Random isotopes in a harmonic pyrochlore lattice: the zero-point energy

Atoms of mass 1 on the infinite pyrochlore lattice (corner-sharing tetrahedra) have one displacement x each. A site has 6 neighbours. A bond costs ½K(x_i − x_j)², with K = 1, and each site has a tether ½x². Independently, with probability 1/5, each atom has its mass multiplied by 4.
Bound the quantum ground-state energy per atom, e, with ħ = 1.

Bounds and ranges, including those in percent, are rounded outwards (lower ends down, upper ends up). Gaps and other percentages come from the printed bounds.

Let ξ = 1 or 1/4 be the factor on an atom's inverse mass, so that ξ_k = ⟨ξᵏ⟩ = 0.85, 13/16, 0.803125, 205/256, 4097/5120. With D the force-constant matrix in mass-weighted coordinates, e = ½ tr √D per atom. This is 1.296592 to 1.296593 if every ξ = 1, and 0.648296 to 0.648297 if every ξ = 1/4. It is jointly concave in the ξ's and, as a trace norm, jointly convex in their square roots. By Jensen's inequality, the uniform crystal with ξ = 0.85 gives e ≤ 1.1954, and that with ξ = 0.81 = ⟨√ξ⟩² gives e ≥ 1.1669. The latter is also the energy of two pure domains, up to rounding.

At most μ₀ = 1 mode per atom can have ω > 0. The moments μ_k = tr Dᵏ per atom are sums over closed walks on the atoms. Staying has the weight 7/m, and stepping along a bond −K/m. Using one atom j times brings a factor ξ_j:
μ₁ = 7ξ₁ = 5.95
μ₂ = 49ξ₂ + 6ξ₁² = 44.1475
μ₃ = 343ξ₃ + 126ξ₁ξ₂ − 12ξ₁³ = 355.121125
μ₄ = 2401ξ₄ + 1176ξ₁ξ₃ + 594ξ₂² − 276ξ₁²ξ₂ + 12ξ₁⁴ ≈ 2961.856
μ₅ = 16807ξ₅ + 10290ξ₁ξ₄ + 10500ξ₂ξ₃ − 1890ξ₁²ξ₃ − 1950ξ₁ξ₂² + 180ξ₁³ξ₂ ≈ 25203.50

Now 2e sums ω over the modes, and μ_k sums ω²ᵏ. By Hölder's inequality, e ≤ ½√(μ₀μ₁) ≤ 1.2197 and e ≥ ½√(μ₁³/μ₂) ≥ 1.0921. Polynomials that are nonnegative for ω ≥ 0 and have no odd power beyond ω, summed over the modes, do better:
(ω − 1.5)²(ω − 3)²(ω² + 9ω + 24.75) = ω⁶ − 27ω⁴ + 379.6875ω² − 820.125ω + 501.1875 ≥ 0, so 1640.25e ≤ 501.1875μ₀ + 379.6875μ₁ − 27μ₂ + μ₃, or e ≤ 1.1727.
ω(ω − 2)²(ω − 3)²(31ω³ + 310ω² + 1111ω + 1500) = 31ω⁸ − 842ω⁶ + 8623ω⁴ − 50004ω² + 54000ω ≥ 0, so 108000e ≥ 50004μ₁ − 8623μ₂ + 842μ₃ − 31μ₄, or e ≥ 1.1484.

Such polynomials with n double roots need the moments up to μ_2n, and the best roots are Gauss nodes. The moments are exact, from an expansion in the fluctuations of ξ with the listed number of terms.
n | μ_2n/μ_(2n−1) | terms | e ≥ | e ≤ | gap/upper bound | seconds from n − 1 to n
2 | 8.34 | 370 | 1.1504 | 1.1721 | 1.9% | 0.004
3 | 8.62 | 3108 | 1.1636 | 1.1684 | 0.41% | 0.009
4 | 8.75 | 24306 | 1.16671 | 1.16788 | 0.10% | 0.05
5 | 8.82 | 186426 | 1.16742 | 1.16779 | 0.032% | 0.5
6 | 8.87 | 1408224 | 1.167643 | 1.167761 | 0.010% | 4
In all, 1.167643 ≤ e ≤ 1.167761.

The random mixture lies 0.06% to 0.08% above two pure domains, so zero-point motion strictly favours demixing. At other probabilities, with n = 5 or the domains for the lower bound:
probability | μ₁ | μ₂ | e ≥ | e ≤ | excess over domains
0.1 | 6.475 | 49.54 | 1.232055 | 1.232244 | 0.02% to 0.04%
0.25 | 5.6875 | 41.477 | 1.13505 | 1.13552 | 0.04% to 0.09%
0.5 | 4.375 | 28.375 | 0.97296 | 0.97376 | 0.05% to 0.14%
0.75 | 3.0625 | 15.695 | 0.81052 | 0.81139 | 0.01% to 0.13%
0.9 | 2.275 | 8.29 | 0.71312 (domains) | 0.71366 | at most 0.075%